Bazley's projection for a perturbed oscillator on the line

(a) A particle on the line has H = −d²/dx² + V with V = V₀ + P, V₀ = x² and P = 2/(x² + 2)² (ħ²/2m = 1). E₀ is its lowest energy. Bound E₀ from below using only matrix elements of 1/P.
(b) E₀ is its lowest energy among odd states. The rest is as in (a).

Bounds are rounded outwards (lower ones down, upper ones up). Gaps and percentages come from the rounded numbers as printed.

(a) The ground state has no node, so work among even states. By symmetry all formulas are written for x > 0.

With V₀ alone the levels are eₙ = 4n + 1, so E₀ ≥ 1. As P > 0, Cauchy–Schwarz gives P ≥ Σ|φᵢ⟩(M⁻¹)ᵢⱼ⟨φⱼ| over the first few eigenfunctions, with Mᵢⱼ = (φᵢ, φⱼ/P). This leaves all other levels unmoved. Here 1/P = x⁴/2 + 2x² + 2. In units of ‖φ₀‖², integrals are averages over e^(−x²), with ⟨xⁿ⁺²⟩/⟨xⁿ⟩ = (n + 1)/2.

Start with φ₀ = e^(−x²/2):
  M₀₀ = ⟨2 + 2x² + x⁴/2⟩ = 2 + 1 + 3/8 = 27/8
The lowest level moves to 1 + 8/27 = 35/27, which is under e₁ = 5 and so bounds E₀.

Add φ₁ = (1 − 2x²)e^(−x²/2), of energy 5 and squared norm 2:
  M₀₁ = ⟨2 − 2x² − 7x⁴/2 − x⁶⟩ = 2 − 1 − 21/8 − 15/8 = −7/2
  M₁₁ = ⟨2 − 6x² + x⁴/2 + 6x⁶ + 2x⁸⟩ = 2 − 3 + 3/8 + 45/4 + 105/8 = 95/4
On this span the operator is diag(e) + M⁻¹diag(‖φ‖²) = [[2933/2173, 224/2173], [112/2173, 11081/2173]]. Its characteristic equation 2173E² − 14014E + 14945 = 0 has no root below 1.348, which is under e₂ = 9 and so bounds E₀.

Upper bound. Take ψ = (2 + x²)φ with φ = e^(−3x²/4), where the prefactor cancels the denominator of P. Averaging over the normalized φ², ⟨xⁿ⁺²⟩/⟨xⁿ⟩ = (n + 1)/3, so ⟨x²⟩ = 1/3, ⟨x⁴⟩ = 1/3 and ⟨x⁶⟩ = 5/9. Then
  norm = ⟨x⁴ + 4x² + 4⟩ = 1/3 + 4/3 + 4 = 17/3
  kinetic = ⟨9x⁶/4 + 3x⁴ + x²⟩ = 5/4 + 1 + 1/3 = 31/12
  potential = ⟨x⁶ + 4x⁴ + 4x² + 2⟩ = 5/9 + 4/3 + 4/3 + 2 = 47/9
and E₀ ≤ (31/12 + 47/9)/(17/3) = 281/204 < 1.3775.

So 1.3480 ≤ E₀ ≤ 1.3775, a gap of 8.1% of the shift that P causes (0.365). Numerically (uncertified) E₀ ≈ 1.36454. On the same scale the lower bounds 1.0000, 1.2962 and 1.3480 miss it by 100%, 19% and 4.5%, and the upper by 3.6%.

(b) Writing ψ = xf(|x|) makes f a radial function in 3 dimensions, with ∇²f = f″ + 2f′/x and weight x². Below, x stands for |x|.

With V₀ alone the levels are eₙ = 4n + 3, so E₀ ≥ 3. Here 1/P = x⁴/2 + 2x² + 2. In units of ‖φ₀‖², integrals are averages over e^(−x²), with ⟨xⁿ⁺²⟩/⟨xⁿ⟩ = (n + 3)/2.

Start with φ₀ = e^(−x²/2):
  M₀₀ = ⟨2 + 2x² + x⁴/2⟩ = 2 + 3 + 15/8 = 55/8
The lowest level moves to 3 + 8/55 = 173/55, which is under e₁ = 7 and so bounds E₀.

Add φ₁ = (1 − 2x²/3)e^(−x²/2), of energy 7 and squared norm 2/3:
  M₀₁ = ⟨2 + 2x²/3 − 5x⁴/6 − x⁶/3⟩ = 2 + 1 − 25/8 − 35/8 = −9/2
  M₁₁ = ⟨2 − 2x²/3 − 23x⁴/18 + 2x⁶/9 + 2x⁸/9⟩ = 2 − 1 − 115/24 + 35/12 + 105/8 = 49/4
On this span the operator is diag(e) + M⁻¹diag(‖φ‖²) = [[6533/2047, 96/2047], [144/2047, 43427/6141]]. Its characteristic equation 6141E² − 63026E + 138577 = 0 has no root below 3.19, which is under e₂ = 11 and so bounds E₀.

Upper bound. Take f = (2 + x²)φ with φ = e^(−3x²/4), where the prefactor cancels the denominator of P. Averaging over the normalized φ², ⟨xⁿ⁺²⟩/⟨xⁿ⟩ = (n + 3)/3, so ⟨x²⟩ = 1, ⟨x⁴⟩ = 5/3 and ⟨x⁶⟩ = 35/9. Then
  norm = ⟨x⁴ + 4x² + 4⟩ = 5/3 + 4 + 4 = 29/3
  kinetic = ⟨9x⁶/4 + 3x⁴ + x²⟩ = 35/4 + 5 + 1 = 59/4
  potential = ⟨x⁶ + 4x⁴ + 4x² + 2⟩ = 35/9 + 20/3 + 4 + 2 = 149/9
and E₀ ≤ (59/4 + 149/9)/(29/3) = 1127/348 < 3.239.

So 3.190 ≤ E₀ ≤ 3.239, a gap of 23% of the shift that P causes (0.211). Numerically (uncertified) E₀ ≈ 3.2110. On the same scale the lower bounds 3.000, 3.145 and 3.190 miss it by 100%, 31% and 10%, and the upper by 13%.